One electron on the bare nuclei of CH₂ClNO (SMILES NC(=O)Cl)

The 6 nuclei of CH₂ClNO are fixed by this idealized Z-matrix, in bohr and degrees:
N1
C2 N1 2.55
O3 C2 2.3 N1 120
Cl4 C2 3.25 N1 113 O3 180
H5 N1 1.9 C2 118 O3 0
H6 N1 1.9 C2 121 O3 180
One nonrelativistic electron in ℝ³ has H = −½Δ − Σ Zᵢ/rᵢ in atomic units. We enclose the deepest levels of this ion, CH₂ClNO³⁹⁺.

Bounds are rounded outwards (lower ones down, upper ones up). Percentages come from the printed numbers.

Near a nucleus Z, the other 5 attract by Φ + U₁ + U₂ + …, where the multipole Uₗ has the angular mean square (Mₗrˡ)²/(2l+1), so M₁ is the field. Its 1s level should be near e = −Z²/2 − Φ. Distances are shown rounded, but all sums use them unrounded.
Cl4: Φ = 7/4.85 + 6/3.25 + 8/4.98 + 1/6.63 + 1/4.99 ≈ 5.245, so e ≈ −149.745. The fields, 0.57 from C2, 0.32 from O3, 0.30 from N1, 0.040 from H6 and 1 more, combine to M₁ = 1.18; M₂ = 0.271 and M₃ = 0.067.

Cutting space into disjoint balls and their exterior, with Neumann conditions, lowers every level. For a nucleus alone in a ball of radius d, the slopes of hydrogen's regular s and p solutions at Zd give floors, in units of Z²: Cl (d = 0.9) has its first two levels above −0.501×289 and −0.126×289; O (d = 0.7) has no level under −0.503×64; N (d = 0.7) has no level under −0.508×49; C (d = 0.7) has no level under −0.522×36; H (d = 0.5) has no level under −3.056. In Cl4's ball the others attract by at most Σ Z/(distance − 0.9) ≈ 7/3.95 + 6/2.35 + 8/4.08 + 1/5.73 + 1/4.09, which rounds up to 6.8. The exterior's potential is harmonic, so it is lowest on some ball's surface. For each ball, here are that attraction, the floors under its first two levels, and the floor under the potential on its surface.
ball | others | first | second | surface
N1 | 11.3 | −36.2 | – | −21.3
C2 | 16.1 | −34.9 | – | −24.7
O3 | 10.2 | −42.4 | – | −21.7
Cl4 | 6.8 | −151.6 | −43.3 | −25.7
H6 (the worst H) | 12.4 | −15.5 | – | −14.4
So at most one level lies under ρ = −43.3, set by Cl4's second level, and the ground energy is at least −151.6, against −800 for the united atom. The balls tried give no ρ a full hartree above the 1s levels of C, N and O, so those aren't enclosed.

With that count, Temple's lower bound lies about σ²/(−43.3 − e) under the energy of a trial function with variance σ². A plain 1s has σ² ≈ M₁²/Z² + 9M₂²/2Z⁴ + 45M₃²/Z⁶. The factor 1 + Σ Uₗ(1/(lZ²) + r/((l+1)Z)), over l ≤ L, cancels those multipoles and gains about 9M₁²/4Z⁴ + 15M₂²/2Z⁶ + 525M₃²/8Z⁸.
Cl4: σ² ≈ 1.18²/289 + 0.271²/18560 + 0.067²/536390 ≈ 0.0048, and with every remainder bounded it is at most 0.0048, costing 0.0048/106 = 4.5×10⁻⁵. Polarizing gains 3.8×10⁻⁵ + 2.3×10⁻⁸ + 4.2×10⁻¹¹, and leaves σ² ≤ 4.3×10⁻⁶, 2.0×10⁻⁸, 1.1×10⁻⁸ for L = 1, 2, 3.

Temple's and Ritz's bounds take 80 ms of interval arithmetic. The table has the level's enclosure without polarization, its widths before rounding as L grows, and the best enclosure.
level | near | L=0 | widths at L=1, 2, 3 | best | width/Φ
1 | Cl4 | [−149.744973, −149.744927] | 4×10⁻⁸, 2×10⁻¹⁰, 9×10⁻¹¹ | [−149.744964541, −149.744964540] | 2×10⁻⁸%

To more digits Cl4's e is in [−149.7449273, −149.7449272], so level 1 lies between 3.72×10⁻⁵ and 3.74×10⁻⁵ below it. The balls' −151.6 was 1.2% too low.